Contact forces on a line: energy bounds for AAB, AAC and AABC with masses 3 : 2 : 3

Particles on a continuous line, at zero total momentum, have H = Σpᵢ²/2mᵢ − Σgᵢⱼ δ(xᵢ − xⱼ), with ħ = 1, masses m_A = 3, m_B = 2 and m_C = 3, and couplings g_AA = −1, g_AB = 4, g_AC = 2 and g_BC = 1. Like particles are bosons. Bound the bottom E of the spectrum of AAB, AAC and AABC, and test its stability.

Bounds given as decimals are rounded outwards (lower ones down, upper ones up), and decimal values of ε down. Percentages come from the printed numbers.

Pairs. If the kinetic energy is shared out as Σaᵢⱼpᵢⱼ², with pᵢⱼ conjugate to xᵢ − xⱼ, each attractive pair contributes at least −g²/4a. With μ the reduced mass, the naive a = 1/[2μ(N − 1)], for N particles, drops the pairs' overall motion, and Hall and Post's a = (mᵢ + mⱼ)/(2μΣm) does not. Their optimized version also mixes spectators' momenta into each pᵢⱼ (particles are numbered alphabetically). Percentages are gaps to the best upper bound, relative to its size.
For AAB, the attractive pairs AB get a = 5/24 and E ≥ 2 × (−96/5) = −192/5 (120%), or a = 25/96 and E ≥ 2 × (−384/25) = −768/25 (76%). With p₁₃ = (p₁ − p₃)/2 − (33/199)p₂, the shares can be a = 0.3745, rounded down, and E ≥ −21.37 (22%).
For AAC, the attractive pairs AC get a = 1/6 and E ≥ 2 × (−6) = −12 (154%), or a = 2/9 and E ≥ 2 × (−9/2) = −9 (90%). With p₁₃ = (p₁ − p₃)/2 − (19/82)p₂, the shares can be a = 0.31083, rounded down, and E ≥ −6.435 (36%).
For AABC, the attractive pairs AB, AC and BC get a = (5/36, 1/9, 5/36) and E ≥ 2 × (−144/5) + 2 × (−9) − 9/5 = −387/5 (155%), or a = (25/132, 2/11, 25/132) and E ≥ 2 × (−528/25) + 2 × (−11/2) − 33/25 = −1364/25 (80%). With p₁₃ = (p₁ − p₃)/2 − (5/44)p₂ + (3/88)p₄, p₁₄ = (p₁ − p₄)/2 + (13/108)p₃ and p₃₄ = (p₃ − p₄)/2 + (5/57)(p₁ + p₂), the shares can be a = (0.3239, 0.1786, 0.09432), rounded down, and E ≥ −38.55 (27%).

Orderings. Cut space into the orderings of the particles, and split each contact's g into shares y and y′ for the two orderings that meet there. In one ordering, give the particles numbers u that step up by y from left to right. Completing the squares |∂ᵢΨ + 2mᵢuᵢΨ|², with Σmu shifted to 0, absorbs those shares and leaves the energy ε = −2[Σmu² − (Σmu)²/Σm], so E ≥ min ε. One choice is y = g/2. Another is Barta's, 2mᵢuᵢ = −∂ᵢ ln ψ for ψ = exp(−Σκᵢⱼ|xᵢ − xⱼ|) with κ = μg, and then ε is ψ's local energy. Mirror images are counted together.
For AAB, κ = −3/2 (AA) and 24/5 (AB).
ordering | ε for y = g/2 | 2mu from ψ | its ε
AAB | −159/16 | −33/10, −63/10, 48/5 | −31.47
ABA | −48 | −33/10, 0, 33/10 | −3.63
Halving is limited by ABA, where u = (0, 2, 4) and E ≥ −2[56 − 16²/8] = −48 (174%). Barta's choice is limited by AAB, and gives E ≥ −31.47 (80%).
For AAC, κ = −3/2 (AA) and 3 (AC).
ordering | ε for y = g/2 | 2mu from ψ | its ε
AAC | −3 | −3/2, −9/2, 6 | −39/4
ACA | −12 | −3/2, 0, 3/2 | −3/4
Halving is limited by ACA, where u = (0, 1, 2) and E ≥ −2[15 − 9²/9] = −12 (154%). Barta's choice is limited by AAC, and gives E ≥ −39/4 (106%).
For AABC, κ = −3/2 (AA), 24/5 (AB), 3 (AC) and 6/5 (BC).
ordering | ε for y = g/2 | 2mu from ψ | its ε
AABC | −267/11 | −63/10, −93/10, 42/5, 36/5 | −47.31
AACB | −69/11 | −63/10, −93/10, 24/5, 54/5 | −54.03
ABAC | −960/11 | −63/10, −6/5, 3/10, 36/5 | −15.63
ABCA | −39 | −63/10, −6/5, 6/5, 63/10 | −13.83
ACAB | −456/11 | −63/10, −6/5, −33/10, 54/5 | −37.83
BAAC | −177/11 | −54/5, 33/10, 3/10, 36/5 | −39.63
Halving is limited by ABAC, where u = (0, 2, 4, 5) and E ≥ −2[131 − 31²/11] = −960/11 (187%). Barta's choice is limited by AACB, and gives E ≥ −54.03 (78%).

Best shares. Maximizing min ε, with y + y′ ≥ g at each contact, is a convex problem, whose solution is rounded here. The last column compares its multipliers with the orderings' probabilities in the best one-term trial state, each rounded so that they add up to 1. For AAB:
ordering | y | ε | probability
AAB | −0.5, 2.73 | −19.21 | 0.671 / 0.538
ABA | 1.27, 1.27 | −19.36 | 0.329 / 0.462
So E ≥ −19.36, and with six decimals in y, E ≥ −19.26 (10%, 0.05 s).
For AAC:
ordering | y | ε | probability
AAC | −0.5, 1.33 | −5.416 | 0.651 / 0.495
ACA | 0.67, 0.67 | −5.387 | 0.349 / 0.505
So E ≥ −5.416, and with six decimals in y, E ≥ −5.406 (14%, <0.01 s).
For AABC:
ordering | y | ε | probability
AABC | −0.5, 2.89, −0.48 | −31.48 | 0.166 / 0.139
AACB | −0.5, 1.82, 1.48 | −31.51 | 0.131 / 0.105
ABAC | 1.14, 1.11, 0.81 | −31.47 | 0.177 / 0.216
ABCA | 1.5, 0.5, 1.19 | −31.36 | 0.165 / 0.207
ACAB | 0.87, 0.18, 2.5 | −31.50 | 0.176 / 0.163
BAAC | 2.86, −0.5, 1.13 | −31.44 | 0.185 / 0.170
So E ≥ −31.51, and with six decimals in y, E ≥ −31.46 (3.6%, 0.03 s).

Upper bounds. The state exp(−Σ c × gap between neighbours) is continuous if each rate c depends only on the two groups that the gap separates, and an ordering then has weight Π1/c, as does its mirror image.
For AAB, ψ has c = 33/10 (A|AB) and 48/5 (B|AA), and the weighted mean of its unrounded ε gives E ≤ −539/36. Rates (5, 8.6) give −17.10, and a sum of six such terms gives −17.49 (0.3 s).
For AAC, ψ has c = 3/2 (A|AC) and 6 (C|AA), and the weighted mean of its ε gives E ≤ −15/4. Rates (2.6, 5.3) give −4.595, and a sum of six such terms gives −4.730 (0.4 s).
For AABC, ψ has c = 63/10 (A|ABC), 54/5 (B|AAC), 36/5 (C|AAB), 78/5 (AA|BC) and 15/2 (AB|AC), and the weighted mean of its unrounded ε gives E ≤ −28.57. Rates (7.7, 9.8, 7.4, 14, 9) give −29.98, and a sum of six such terms gives −30.37 (2.0 s).

Result. The same method bounds the fragments, whose energies are the break-up thresholds. For AAB, −19.26 ≤ E ≤ −17.49. The thresholds obey E(AB) ≥ −48/5 and E(AA) ≥ 0, so AAB is stable by at least 7.8. For AAC, −5.406 ≤ E ≤ −4.730. The thresholds obey E(AC) ≥ −3 and E(AA) ≥ 0, so AAC is stable by at least 1.7. For AABC, −31.46 ≤ E ≤ −30.37. The thresholds obey E(AAB) ≥ −19.26, E(ABC) ≥ −15.61, E(AC) + E(AB) ≥ −12.60 and E(AAC) ≥ −5.41, and the rest are no lower than the last, so AABC is stable by at least 11.